Barta and Temple with polynomials for a Coulomb potential in a ball

(a) A particle in the unit ball, with ψ = 0 on the boundary, has H = −∇² + V with V = −3/r (ħ²/2m = 1). E₀ is its lowest energy with angular momentum ℓ = 2. Enclose E₀.
(b) As in (a), with V = −4/r.
(c) As in (a), with V = −6/r.

Bounds are rounded outwards (lower ones down, upper ones up), the second level without V is rounded down, and energy variances are rounded up. Gaps and percentages come from the rounded numbers as printed.

(a) Writing ψ = r²Yf(r), with Y a spherical harmonic, makes f a radial function in 7 dimensions, with ∇²f = f″ + 6f′/r and weight r⁶.

If f > 0 inside, Barta's inequality gives E₀ ≥ inf U, where U = Hf/f.

For f = (1 − r)(1 − 3r/4) = 1 − 7r/4 + 3r²/4, Hf = 15/(2r) − 21/4 − 9r/4, and
  r(4 − 3r)(U − 107/4) = 30 − 98r + 321r²/4 = (321/4)(r − 196/321)² + 26/321 ≥ 0
so E₀ ≥ 107/4 = 26.75.

Without V the second level of this sector is j² > 82, with j the second zero of the Bessel function of order 5/2. As for hydrogen, −(1/16)∇² − 3/r ≥ −(1/2)²/(1/16) = −4, which leaves 15/16 of the kinetic energy. So H's second level is E₁ ≥ 615/8 − 4 > 72 = ρ. If E₁ ≥ ρ, then (H − E₀)(H − ρ) ≥ 0, so a state of mean energy η < ρ and variance σ² gives Temple's bounds η − σ²/(ρ − η) ≤ E₀ ≤ η.

For f = 1 − 3r/2 + r²/4 + r³/4, (H − 28)f = 6/r − 27 + 141r/4 − 31r²/4 − 7r³. Averaging over the normalized measure, ⟨rⁿ⟩ = 7/(n + 7). Then
  ‖f‖² = ⟨1 − 3r + 11r²/4 − r³/4 − 11r⁴/16 + r⁵/8 + r⁶/16⟩ = 1 − 21/8 + 77/36 − 7/40 − 7/16 + 7/96 + 7/208 = 149/18720
  (f, (H − 28)f) = ⟨6/r − 36 + 309r/4 − 527r²/8 + 107r³/16 + 139r⁴/8 − 59r⁵/16 − 7r⁶/4⟩ = 7 − 36 + 2163/32 − 3689/72 + 749/160 + 973/88 − 413/192 − 49/52 = 971/411840
  ‖(H − 28)f‖² = ⟨36/r² − 324/r + 1152 − 3993r/2 + 25233r²/16 − 1347r³/8 − 6935r⁴/16 + 217r⁵/2 + 49r⁶⟩ = 252/5 − 378 + 1152 − 27951/16 + 58877/48 − 9429/80 − 48545/176 + 1519/24 + 343/13 = 971/17160
so η = 28 + (971/411840)/(149/18720) = 92755/3278 and σ² = (971/17160)/(149/18720) − (971/3278)² < 7.03. Thus E₀ ≥ 92755/3278 − 7.03/(72 − 92755/3278) > 28.135.

So 28.135 ≤ E₀ ≤ 28.297, a gap of 0.49% of the kinetic energy (33.3). Numerically (uncertified) E₀ ≈ 28.2817. On the same scale the lower bounds 26.750 and 28.135 miss it by 4.6% and 0.44%, and the upper by 0.046%.

(b) For f = (1 − r)(1 − 3r/4) = 1 − 7r/4 + 3r²/4, Hf = 13/(2r) − 7/2 − 3r, and
  r(4 − 3r)(U − 201/8) = 26 − 177r/2 + 603r²/8 = (603/8)(r − 118/201)² + 3/134 ≥ 0
so E₀ ≥ 201/8 = 25.125.

As for hydrogen, −(1/12)∇² − 4/r ≥ −(2/3)²/(1/12) = −16/3, which leaves 11/12 of the kinetic energy. So H's second level is E₁ ≥ 451/6 − 16/3 > 69 = ρ.

For f = 1 − 7r/4 + 3r²/4, (H − 27)f = 13/(2r) − 61/2 + 177r/4 − 81r²/4. Averaging over the normalized measure, ⟨rⁿ⟩ = 7/(n + 7). Then
  ‖f‖² = ⟨1 − 7r/2 + 73r²/16 − 21r³/8 + 9r⁴/16⟩ = 1 − 49/16 + 511/144 − 147/80 + 63/176 = 13/1980
  (f, (H − 27)f) = ⟨13/(2r) − 335/8 + 205r/2 − 1929r²/16 + 549r³/8 − 243r⁴/16⟩ = 91/12 − 335/8 + 1435/16 − 4501/48 + 3843/80 − 1701/176 = −1/440
  ‖(H − 27)f‖² = ⟨169/(4r²) − 793/(2r) + 3011/2 − 5925r/2 + 51093r²/16 − 14337r³/8 + 6561r⁴/16⟩ = 1183/20 − 5551/12 + 3011/2 − 41475/16 + 39739/16 − 100359/80 + 45927/176 = 37/1320
so η = 27 + (−1/440)/(13/1980) = 693/26 and σ² = (37/1320)/(13/1980) − (9/26)² = 2805/676. Thus E₀ ≥ 693/26 − (2805/676)/(69 − 693/26) = 9746/367 > 26.555.

So 26.555 ≤ E₀ ≤ 26.654, a gap of 0.30% of the kinetic energy (33.3). Numerically (uncertified) E₀ ≈ 26.6201. On the same scale the lower bounds 25.125 and 26.555 miss it by 4.5% and 0.20%, and the upper by 0.10%.

(c) For f = (1 − r)(1 − 3r/4) = 1 − 7r/4 + 3r²/4, Hf = 9/(2r) − 9r/2, and
  r(4 − 3r)(U − 43/2) = 18 − 68r + 129r²/2 = (578/9)(r − 9/17)² + 5r²/18 ≥ 0
so E₀ ≥ 43/2 = 21.5.

For f = (1 − r)(1 − r + r²/5) = 1 − 2r + 6r²/5 − r³/5, Hf = 6/r − 24/5 − 12r/5 + 6r²/5, and
  r(5 − 5r + r²)(U − 552/25) = 30 − 522r/5 + 522r²/5 − 552r³/25 = (r − 5/8)²(384/5 − 552r/25) + 9r/40 ≥ 0
so E₀ ≥ 552/25 = 22.08.

As for hydrogen, −(1/8)∇² − 6/r ≥ −1²/(1/8) = −8, which leaves 7/8 of the kinetic energy. So H's second level is E₁ ≥ 287/4 − 8 > 63 = ρ.

For f = 1 − 7r/4 + 3r²/4, (H − 23)f = 9/(2r) − 23 + 143r/4 − 69r²/4. Averaging over the normalized measure, ⟨rⁿ⟩ = 7/(n + 7). Then
  ‖f‖² = ⟨1 − 7r/2 + 73r²/16 − 21r³/8 + 9r⁴/16⟩ = 1 − 49/16 + 511/144 − 147/80 + 63/176 = 13/1980
  (f, (H − 23)f) = ⟨9/(2r) − 247/8 + 635r/8 − 1553r²/16 + 57r³ − 207r⁴/16⟩ = 21/4 − 247/8 + 4445/64 − 10871/144 + 399/10 − 1449/176 = 67/31680
  ‖(H − 23)f‖² = ⟨81/(4r²) − 207/r + 3403/4 − 7199r/4 + 33145r²/16 − 9867r³/8 + 4761r⁴/16⟩ = 567/20 − 483/2 + 3403/4 − 50393/32 + 232015/144 − 69069/80 + 33327/176 = 467/15840
so η = 23 + (67/31680)/(13/1980) = 4851/208 and σ² = (467/15840)/(13/1980) − (67/208)² < 4.39. Thus E₀ ≥ 4851/208 − 4.39/(63 − 4851/208) > 23.211.

So 23.211 ≤ E₀ ≤ 23.323, a gap of 0.34% of the kinetic energy (33.4). Numerically (uncertified) E₀ ≈ 23.2705. On the same scale the lower bounds 21.500, 22.080 and 23.211 miss it by 5.3%, 3.6% and 0.18%, and the upper by 0.16%.